Where the heavier nuclei go in LiH₆⁸⁺ as a piece of the body-centred cubic lattice

Sites 1–7 are fixed at (0,1,1), (1,0,2), (1,2,0), (1,2,2), (2,1,1), (2,3,1) and (3,2,2), in units of 1.4/√3. Arrangement I has Li on 1; II has Li on 2; III has Li on 3; IV has Li on 4; V has Li on 5. The other sites hold protons. An electron in ℝ³ has H = −½Δ − Σ Zᵢ/rᵢ in atomic units, Zᵢ being the 7 charges and rᵢ its distances to them. How do I, II, III, IV and V rank by the ground energy E, and by E + U with the nuclear repulsion U?

Bounds are rounded outwards (lower ones down, upper ones up). Differences and the percentage come from the printed bounds.

First, each one's point group, its repulsion, and the upper bound from an atomic orbital exp(−Zᵢrᵢ) on the best site:
I (C₁): U = 16/1.4 + 7/√(7.84/3) + 6/√(15.68/3) + 4/√(21.56/3) is in [19.87524, 19.87525]. Site 1 feels the potential 3/1.4 + 1/1.62 + 1/2.29 + 1/2.68 ≈ 3.57, and gives E ≤ −8.06.
II (C₁): U = 14/1.4 + 7/√(7.84/3) + 8/√(15.68/3) + 4/√(21.56/3) is in [19.32149, 19.32150]. Site 2 feels the potential 2/1.4 + 1/1.62 + 2/2.29 + 1/2.68 ≈ 3.29, and gives E ≤ −7.79.
III (Cs): U = 16/1.4 + 7/√(7.84/3) + 8/√(15.68/3) + 2/√(21.56/3) is in [20.00401, 20.00402]. Site 3 feels the potential 3/1.4 + 1/1.62 + 2/2.29 ≈ 3.63, and gives E ≤ −8.13.
IV (Cs): U = 16/1.4 + 11/√(7.84/3) + 4/√(15.68/3) + 2/√(21.56/3) is in [20.72873, 20.72874]. Site 4 feels the potential 3/1.4 + 3/1.62 ≈ 3.99, and gives E ≤ −8.49.
V (Cs): U = 18/1.4 + 9/√(7.84/3) + 4/√(15.68/3) + 2/√(21.56/3) is in [20.92013, 20.92014]. Site 5 feels the potential 4/1.4 + 2/1.62 ≈ 4.09, and gives E ≤ −8.59.

By Lieb's monotonicity theorem, E can't fall if none of the 21 distances shrinks. No matching of equal nuclei does that for any two of I, II, III, IV and V.

Write E = −k²/2. Relative to −½Δ + k²/2, each k/rᵢ has the eigenvalue 1/n on the nth shell of Sturmians (hydrogen orbitals with exponent k) about its site. Raising these to 1/(N+1) past shell N can only strengthen the attraction, and dropping them only weaken it, so finite matrices enclose E (Birman–Schwinger). The table has these enclosures, and how many of the 10 pairs they order.
N | I | II | III | IV | V | by E | by E+U | time
2 | [−12.6, −5.1] | [−12.6, −5.0] | [−12.6, −5.1] | [−12.6, −5.3] | [−12.6, −5.3] | 0 | 0 | 0.1 s
4 | [−9.21, −6.98] | [−9.10, −6.62] | [−9.21, −7.06] | [−9.32, −7.54] | [−9.37, −7.64] | 0 | 0 | 0.3 s
6 | [−8.51, −7.65] | [−8.29, −7.33] | [−8.55, −7.77] | [−8.81, −8.24] | [−8.89, −8.34] | 1 | 1 | 0.9 s
8 | [−8.32, −7.92] | [−8.07, −7.61] | [−8.37, −8.00] | [−8.68, −8.41] | [−8.76, −8.50] | 6 | 6 | 4.5 s

N = 8 leaves open I/II, I/III, II/III, IV/V in E, and I/II, I/III, II/III, IV/V in E + U. The ground state is invariant under its point group, and the same shells give a floor ρ under the second invariant level. So an invariant Gaussian trial function with variance σ² has Temple's E ≥ ⟨H⟩ − σ²/(ρ − ⟨H⟩).
I: 791 functions (64 s) give E ≤ ⟨H⟩ ≤ −8.155743 and σ² ≤ 0.000404; with ρ = −5.96, E(I) ≥ −8.155743 − 0.000404/2.195743 ≥ −8.15593.
II: 791 functions (68 s) give E ≤ ⟨H⟩ ≤ −7.881363 and σ² ≤ 0.000408; with ρ = −5.97, E(II) ≥ −7.881363 − 0.000408/1.911363 ≥ −7.88158.
III: 472 functions (38 s) give E ≤ ⟨H⟩ ≤ −8.221601 and σ² ≤ 0.000405; with ρ = −5.96, E(III) ≥ −8.221601 − 0.000405/2.261601 ≥ −8.22179.
IV: 472 functions (29 s) give E ≤ ⟨H⟩ ≤ −8.568178 and σ² ≤ 0.000387; with ρ = −5.85, E(IV) ≥ −8.568178 − 0.000387/2.718178 ≥ −8.56833.
V: 472 functions (28 s) give E ≤ ⟨H⟩ ≤ −8.653646 and σ² ≤ 0.000389; with ρ = −5.82, E(V) ≥ −8.653646 − 0.000389/2.833646 ≥ −8.65379.

With the best bounds above, the differences in E are IV − V in [0.08531, 0.08562], III − IV in [0.34638, 0.34673], I − III in [0.06567, 0.06605] and II − I in [0.27416, 0.27457]. So V < IV < III < I < II. The widest enclosure is 0.028% of the least difference between V and II, 0.772066. The differences in E + U are I − II in [0.27917, 0.27960], III − I in [0.06271, 0.06311], IV − III in [0.37798, 0.37835] and V − IV in [0.10577, 0.10610]. So II < I < III < IV < V.